Three lower bounds compared for a quartic-plus-sextic potential in two dimensions

(a) A particle in two dimensions has H = −∇² + V with V = 2r⁶ − 2r⁴ (ħ²/2m = 1). E₀ is its lowest energy. Bound E₀ by a solvable potential, by a factorization and by Temple's inequality.
(b) As in (a), with V = 4r⁶ − 2r⁴.

Bounds are rounded outwards (lower ones down, upper ones up), and energy variances are rounded up. Gaps, percentages and ratios of misses come from the rounded numbers as printed.

(a) The ground state has no node, so work among radial states. Here ∇²ψ = ψ″ + ψ′/r, with weight r.

The harmonic potential V₀ = r² has levels eₙ = 4n + 2. Since
  V − V₀ + 9/8 = 2r⁶ − 2r⁴ − r² + 9/8 = 2r²(r² − 1)² + 2(r² − 3/4)² ≥ 0
min–max gives E₀ ≥ 2 − 9/8 = 7/8.

For real W(r), integrating ‖ψ′ + Wψ‖² by parts gives H = A†A + U, with A = d/dr + W and U = V + div W − W², where div W = W′ + W/r (it is enough to treat ψ that vanish near r = 0). As A†A ≥ 0, E₀ ≥ inf U, and a number lies under U if the difference can be written with no negative term. With W = br³ + ar, U = (2 − b²)r⁶ − (2ab + 2)r⁴ + (4b − a²)r² + 2a, and inf U is largest near a = 0.968 and b = 0.711. For W = 4r³/5 + 19r/20,
  div W = 16r²/5 + 19/10 and W² = 16r⁶/25 + 38r⁴/25 + 361r²/400
  U = 34r⁶/25 − 88r⁴/25 + 919r²/400 + 19/10
  U − 19/10 = 34r⁶/25 − 88r⁴/25 + 919r²/400 = (34/25)r²(r² − 22/17)² + 27r²/1360 ≥ 0
so E₀ ≥ 19/10 = 1.9.

Let E₁ be the next level in this sector. The harmonic potential V₀ = 4r² has levels eₙ = 2(4n + 2). Since
  V − V₀ + 9/2 = 2r⁶ − 2r⁴ − 4r² + 9/2 = 2r²(r² − 1)² + 2(r² − 3/2)² ≥ 0
min–max gives E₁ ≥ 12 − 9/2 = 15/2. If E₁ ≥ ρ, then (H − E₀)(H − ρ) ≥ 0, so a state of mean energy η < ρ and variance σ² gives Temple's bounds η − σ²/(ρ − η) ≤ E₀ ≤ η.

For ψ = φ = e^(−5r²/4), (H − 5)ψ = (2r⁶ − 2r⁴ − 25r²/4)φ. Averaging over the normalized φ², ⟨rⁿ⁺²⟩/⟨rⁿ⟩ = (n + 2)/5, so ⟨r²⟩ = 2/5, ⟨r⁴⟩ = 8/25, ⟨r⁶⟩ = 48/125, ⟨r⁸⟩ = 384/625, ⟨r¹⁰⟩ = 768/625 and ⟨r¹²⟩ = 9216/3125. Then
  (ψ, (H − 5)ψ) = ⟨2r⁶ − 2r⁴ − 25r²/4⟩ = 96/125 − 16/25 − 5/2 = −593/250
  ‖(H − 5)ψ‖² = ⟨4r¹² − 8r¹⁰ − 21r⁸ + 25r⁶ + 625r⁴/16⟩ = 36864/3125 − 6144/625 − 8064/625 + 48/5 + 25/2 = 69773/6250
so η = 5 − 593/250 = 657/250 and σ² = 69773/6250 − (593/250)² < 5.54. Thus E₀ ≥ 657/250 − 5.54/(15/2 − 657/250) > 1.49.

So 1.90 ≤ E₀ ≤ 2.63, a gap of 29% of the zero-point energy (2.53). Numerically (uncertified) E₀ ≈ 2.235. On the same scale the lower bounds 0.87, 1.90 and 1.49 miss it by 54%, 13% and 29%, and the upper by 16%. Here the factorization comes 0.745/0.335 ≈ 2.2 times closer than Temple's inequality.

(b) The harmonic potential V₀ = 9r²/4 has levels eₙ = (3/2)(4n + 2). Since
  V − V₀ + 5/4 = 4r⁶ − 2r⁴ − 9r²/4 + 5/4 = (r² − 2/3)²(4r² + 115/48) + (15/16)(r² − 4/9)² ≥ 0
min–max gives E₀ ≥ 3 − 5/4 = 7/4.

With W = kr³ + br² + ar, U = (4 − k²)r⁶ − 2bkr⁵ − (2ak + b² + 2)r⁴ − 2abr³ + (4k − a²)r² + 3br + 2a, and inf U is largest near a = 1.85, b = −1.16 and k = 1.93. For W = 31r³/16 − 19r²/16 + 15r/8,
  div W = 31r²/4 − 57r/16 + 15/4 and W² = 961r⁶/256 − 589r⁵/128 + 2221r⁴/256 − 285r³/64 + 225r²/64
  U = 63r⁶/256 + 589r⁵/128 − 2733r⁴/256 + 285r³/64 + 271r²/64 − 57r/16 + 15/4
  U − 777/256 = (r − 1)²[(r − 1/2)²(63r²/256 + 1367r/256 + 545/1024) + 4(r − 3/8)² + 33r/512 + 79/4096] + 3r⁴/256 ≥ 0
so E₀ ≥ 777/256 > 3.035.

The harmonic potential V₀ = 9r² has levels eₙ = 3(4n + 2). Since
  V − V₀ + 57/8 = 4r⁶ − 2r⁴ − 9r² + 57/8 = (r² − 1)²(4r² + 4) + 2(r² − 5/4)² ≥ 0
min–max gives E₁ ≥ 18 − 57/8 = 87/8.

For ψ = (1 + r²)φ with φ = e^(−2r²), (H − 3)ψ = (4r⁸ + 2r⁶ − 18r⁴ + 5r² + 1)φ. Averaging over the normalized φ², ⟨rⁿ⁺²⟩/⟨rⁿ⟩ = (n + 2)/8, so ⟨r²⟩ = 1/4, ⟨r⁴⟩ = 1/8, ⟨r⁶⟩ = 3/32, ⟨r⁸⟩ = 3/32, ⟨r¹⁰⟩ = 15/128, ⟨r¹²⟩ = 45/256, ⟨r¹⁴⟩ = 315/1024 and ⟨r¹⁶⟩ = 315/512. Then
  ‖ψ‖² = ⟨r⁴ + 2r² + 1⟩ = 1/8 + 1/2 + 1 = 13/8
  (ψ, (H − 3)ψ) = ⟨4r¹⁰ + 6r⁸ − 16r⁶ − 13r⁴ + 6r² + 1⟩ = 15/32 + 9/16 − 3/2 − 13/8 + 3/2 + 1 = 13/32
  ‖(H − 3)ψ‖² = ⟨16r¹⁶ + 16r¹⁴ − 140r¹² − 32r¹⁰ + 352r⁸ − 176r⁶ − 11r⁴ + 10r² + 1⟩ = 315/32 + 315/64 − 1575/64 − 15/4 + 33 − 33/2 − 11/8 + 5/2 + 1 = 161/32
so η = 3 + (13/32)/(13/8) = 13/4 and σ² = (161/32)/(13/8) − (1/4)² = 631/208. Thus E₀ ≥ 13/4 − (631/208)/(87/8 − 13/4) = 9047/3172 > 2.852.

So 3.035 ≤ E₀ ≤ 3.250, a gap of 6.7% of the zero-point energy (3.20). Numerically (uncertified) E₀ ≈ 3.1269. On the same scale the lower bounds 1.750, 3.035 and 2.852 miss it by 43%, 2.9% and 8.6%, and the upper by 3.8%. Here the factorization comes 0.2749/0.0919 ≈ 3.0 times closer than Temple's inequality.